The first light-hole miniband of a GaAs/AlGaAs superlattice with three layers in 10.7 nm

At zero in-plane momentum, a light hole's envelope u(z) has H = −(d/dz) p (d/dz) + V, with p = (38.1/m) meV nm² for a relative mass m. These model layers repeat without end:

layer | material | d (nm) | V (meV) | m
1 | Al0.4Ga0.6As | 1.2 | 200 | 0.13
2 | GaAs | 6 | 0 | 0.09
3 | Al0.1Ga0.9As | 3.5 | 50 | 0.1

Enclose miniband 1 for all Bloch vectors, in meV.

All bounds are rounded outwards (lower ones down, upper ones up). Widths, gaps and percentages come from the printed bounds.

A free (Neumann) cut lets u jump, so it can only lower the levels. A hard (Dirichlet) one forces u = 0, and can only raise them. Neither leaves any dependence on the Bloch vector. Cutting all three interfaces leaves boxes with levels V + p(jπ/d)², from j = 0 if free and j = 1 if hard. Here p ≈ 293.1, 423.3, 381.0 and pπ²/d² ≈ 2009, 116.1, 307.0. Rounded outwards, the free levels start 0, 50 and the hard ones 117, 357.

Each level is certified by a count. A layer's solution with end values u and w gives ⟨H − E⟩ = a(u² + w²) − 2buw, where q = √(|E − V|/p), a = pq cot qd and b = pq/sin qd (hyperbolic if E < V). Adding these forms gives an exact Schur complement, a cyclic matrix in which neighbouring interfaces couple by −b (the last by +b if u is antiperiodic). So the levels below E number Σ ⌊qd/π⌋, over layers with E > V, plus that matrix's negative pivots (Wittrick–Williams).

By Floquet theory the bottom of miniband 1 is the first periodic level. At E = 27.9, with p and q unrounded in the later columns:

layer | E − V | q | qd | a | b
1 | −172.1 | 0.7663 | 0.920 | 309.48 | 212.93
2 | 27.9 | 0.2567 | 1.540 | 3.31 | 108.73
3 | −22.1 | 0.2408 | 0.843 | 133.50 | 96.96

From the interface before layer 1, the diagonal is 442.98, 312.79, 136.81 and the corner entry −96.96. These rounded entries have pivots 443, 210, 0.93, of the same signs as the exact ones, so the count is 0 + 0 = 0 and the bottom is above 27.9.

The top of miniband 1 is the first antiperiodic level. At E = 41.8:

layer | E − V | q | qd | a | b
1 | −158.2 | 0.7347 | 0.882 | 304.46 | 215.24
2 | 41.8 | 0.3142 | 1.885 | −43.28 | 139.89
3 | −8.2 | 0.1467 | 0.513 | 118.26 | 104.22

From the interface before layer 1, the diagonal is 422.72, 261.18, 74.98 and the corner entry 104.22. These rounded entries have pivots 423, 152, −0.45, of the same signs as the exact ones, so the count is 0 + 1 = 1 and the top is below 41.8.

Bisecting on the same count gives the levels for each choice of cut:

cut at | bottom ≥ | top ≤ | excess over the last row's width | time
every interface | 0 | 117 | 750% | –
middle of layer 1 only | 26.0 | 44.1 | 31% | 45 ms on average
middle of layer 2 only | 25.9 | 89.5 | 362% | –
middle of layer 3 only | 24.6 | 46.6 | 60% | –
no cut | 27.99 | 41.76 | – | 39 ms

The free cut in layer 1 loses about 2.0 at the bottom. Adding γu² just after it and subtracting γu² just before it changes nothing in the uncut crystal, but makes the bound 27.48 at γ = 33, 27.99 at γ = 66 and 24.57 at γ = 130 meV nm. These γ are chosen from the uncut crystal's edge state, as about half, once and twice its p(du/dz)/u ≈ 65.7 there.

With no cut, the bottom is also at most 28.00 and the top at least 41.75, so the width lies in [13.75, 13.77]. Miniband 2 starts in [95.82, 95.83], so the gap above lies in [54.06, 54.08].